Ising model on the triangles-in-kagome lattice, with J₁, J₁′, J₂ and h

The infinite triangles-in-kagome lattice has sites (2,0), (0,2), (2,2) of type A and (−1,−1), (2,−1), (1,1), (2,1), (−1,2), (1,2) of type B, repeated with periods (4,0) and (0,4), with metric R² = x² + xy + y². Each site has a spin σ = ±1, and H = Σ J σᵢσⱼ − Σ h σᵢ, counting each pair once, with couplings labelled by symmetry class.

class | R² | example | pairs per site
1 | 1 | (2,0) to (1,1), A–B | 4/3
1′ | 1 | (1,1) to (2,1), B–B | 2/3
2 | 3 | (2,0) to (1,2), A–B | 2/3

Bound the ground-state energy per site, E₀, for (J₁, J₁′, J₂, h) = (−4, 2, 4, 1), (−3, 1, 1, 1), (2, 1, −1, 2) and (3, −2, −1, 1).

With spatial averages M = ⟨σ⟩ and C = ⟨σᵢσⱼ⟩, the energy per site is E = (4/3)J₁C₁ + (2/3)J₁′C₁′ + (2/3)J₂C₂ − (1/3)hM_A − (2/3)hM_B. An inequality that holds in every state of a small cluster can be averaged over all the cluster's symmetry images. That makes it a linear constraint on these moments in any configuration, periodic or not. Below, a, b, c, … are the values on a cluster's sites, in order, and brackets give the classes of their pairs. Each step adds a constraint that the last optimum violates, and minimizes E again. The steps were picked from a wider search, with the final certificate known.

For (−4, 2, 4, 1), E = −(1/3)M_A − (2/3)M_B − (16/3)C₁ + (4/3)C₁′ + (8/3)C₂. Term by term, E ≥ −31/3 at the moments (M_A, M_B, C₁, C₁′, C₂) = (1, 1, 1, −1, −1).
On the pair a (2,0), b (1,2) [types AB; in class 2], L₁ = ⟨(1−a)(1−b)⟩ = 1 − M_A − M_B + C₂ ≥ 0. It was −2 at the last optimum; now linear programming gives E ≥ −29/3 at (−1, 1, 1, −1, −1).
On (1,1), (2,1) [types BB; in class 1′], L₂ = ⟨(1−a)(1−b)⟩ = 1 − 2M_B + C₁′ ≥ 0. It was −2; now E ≥ −28/3 at (0, 0, 1, −1, −1).
On the equilateral triangle a (2,0), b (1,1), c (2,1) [types ABB; ab, ac in class 1; bc in 1′], ⟨(b+c−a)²⟩ = 3 − 4C₁ + 2C₁′ ≥ 1, as the sum is odd, so L₃ = 1 − 2C₁ + C₁′ ≥ 0. It was −2; now E ≥ −7 at (−1, 1, 1, 1, −1).
On (2,0), (1,1), (1,2) [types ABB; ab in 1; bc in 1′; ac in 2], (a−b+c)² ≥ 1 gives L₄ = 1 − C₁ − C₁′ + C₂ ≥ 0. It was −2; now E ≥ −5 at (−1/3, 1/3, 1/3, −1/3, −1).
The certificate is E + 5 = (1/3)L₁ + (1/6)L₂ + (13/6)L₃ + L₄ + (4/3)(1 + C₂), in which no term is negative. From above, a search of periodic cells suggests σ = −1 only where y ≡ 2 mod 4 (9-site cell). Per cell 4 of 12, 4 of 6 and 6 of 6 pairs are antiparallel, which matches the optimum, so E₀ = −5.
Relative to the ordering energy (a uniformly random configuration’s energy minus this one’s), 5, the gap went 107%, 93%, 87%, 40%, 0, and dropping one constraint reopens it to 8.9% (L₁), 4.4% (L₂), 87% (L₃) or 40% (L₄). For general couplings the multipliers are h/3 on L₁, h/6 on L₂, (4J₁′ − 8J₁ − h)/18 on L₃, (h − 4J₁ − 4J₁′)/9 on L₄ and (4J₁ + 4J₁′ + 6J₂ − 4h)/9 on (1 + C₂). Varying h alone, the proof holds for 0 ≤ h ≤ 4. Above 4 the structure is beaten by σ = +1 everywhere, with moments (1, 1, 1, 1, 1).

For (−3, 1, 1, 1), E = −(1/3)M_A − (2/3)M_B − 4C₁ + (2/3)C₁′ + (2/3)C₂. With L₁ to L₄, E ≥ −11/3 at (1, 1, 1, 1, 1).
The certificate is E + 11/3 = (1/3)L₁ + (1/6)L₂ + (5/6)L₃ + (1/3)L₄ + 2(1 − C₁). Take σ = +1 everywhere. Per cell 0 of 12, 0 of 6 and 0 of 6 pairs are antiparallel, which matches the optimum, so E₀ = −11/3.
Relative to the ordering energy, 11/3, dropping one constraint reopens the gap to 45% (L₃) or 18% (L₄). Dropping just L₁ or L₂ costs nothing. As C₂ = 1 + L₃ + L₄ − 3(1 − C₁), and C₂ ≤ 1 always, any configuration within ε of E₀ has 1 − (3/2)ε ≤ C₂ ≤ 1.

For (2, 1, −1, 2), E = −(2/3)M_A − (4/3)M_B + (8/3)C₁ + (2/3)C₁′ − (2/3)C₂. With L₁ to L₄, E ≥ −14/3 at (1, 1, −1, 1, 1).
On (2,0), (1,1) [types AB; in class 1], L₅ = ⟨(1−a)(1−b)⟩ = 1 − M_A − M_B + C₁ ≥ 0. It was −2; now E ≥ −4 at (0, 0, −1, −1, 1).
On the sites of L₃, (a+b+c)² ≥ 1 gives L₆ = 1 + 2C₁ + C₁′ ≥ 0. It was −2; now E ≥ −10/3 at (−1, 1, −1, 1, 1).
On the sites of L₄, (a+b−c)² ≥ 1 gives L₇ = 1 + C₁ − C₁′ − C₂ ≥ 0. It was −2; now E ≥ −22/9 at (1/3, 1/3, −1/3, −1/3, 1).
The certificate is E + 22/9 = (1/3)L₂ + (2/3)L₅ + (7/9)L₆ + (4/9)L₇ + (2/9)(1 − C₂). Take σ = −1 only where x − y ≡ 0 mod 4 (9-site cell). Per cell 8 of 12, 4 of 6 and 0 of 6 pairs are antiparallel, which matches the optimum, so E₀ = −22/9.
Relative to the ordering energy, 22/9, the gap went 91%, 64%, 36%, 0, and dropping one constraint reopens it to 18% (L₂), 23% (L₅), 64% (L₆) or 36% (L₇). For general couplings the multipliers are h/6 on L₂, h/3 on L₅, (8J₁ + 4J₁′ − 3h)/18 on L₆, (4J₁ − 4J₁′)/9 on L₇ and (4J₁′ − 4J₁ − 6J₂)/9 on (1 − C₂). Varying h alone, the proof holds for 0 ≤ h ≤ 20/3. Above 20/3 the structure is beaten by σ = +1 everywhere, with moments (1, 1, 1, 1, 1).

For (3, −2, −1, 1), E = −(1/3)M_A − (2/3)M_B + 4C₁ − (4/3)C₁′ − (2/3)C₂. With L₁ to L₇, E ≥ −5 at (−1, 1, −1, 1, −1).
The certificate is E + 5 = (1/3)L₅ + (2/3)L₇ + (1/3)(1 − M_B) + 3(1 + C₁) + (2/3)(1 − C₁′). Take σ = −1 on type A and σ = +1 on type B. Per cell 12 of 12, 0 of 6 and 6 of 6 pairs are antiparallel, which matches the optimum, so E₀ = −5.
Relative to the ordering energy, 5, dropping one constraint reopens the gap to 27% (L₇). Dropping just L₅ costs nothing. As M_A = −1 − L₅ + (1 − M_B) + (1 + C₁), and M_A ≥ −1 always, any configuration within ε of E₀ has −1 ≤ M_A ≤ −1 + 3ε.

The searches whose results were kept took 0.4 s.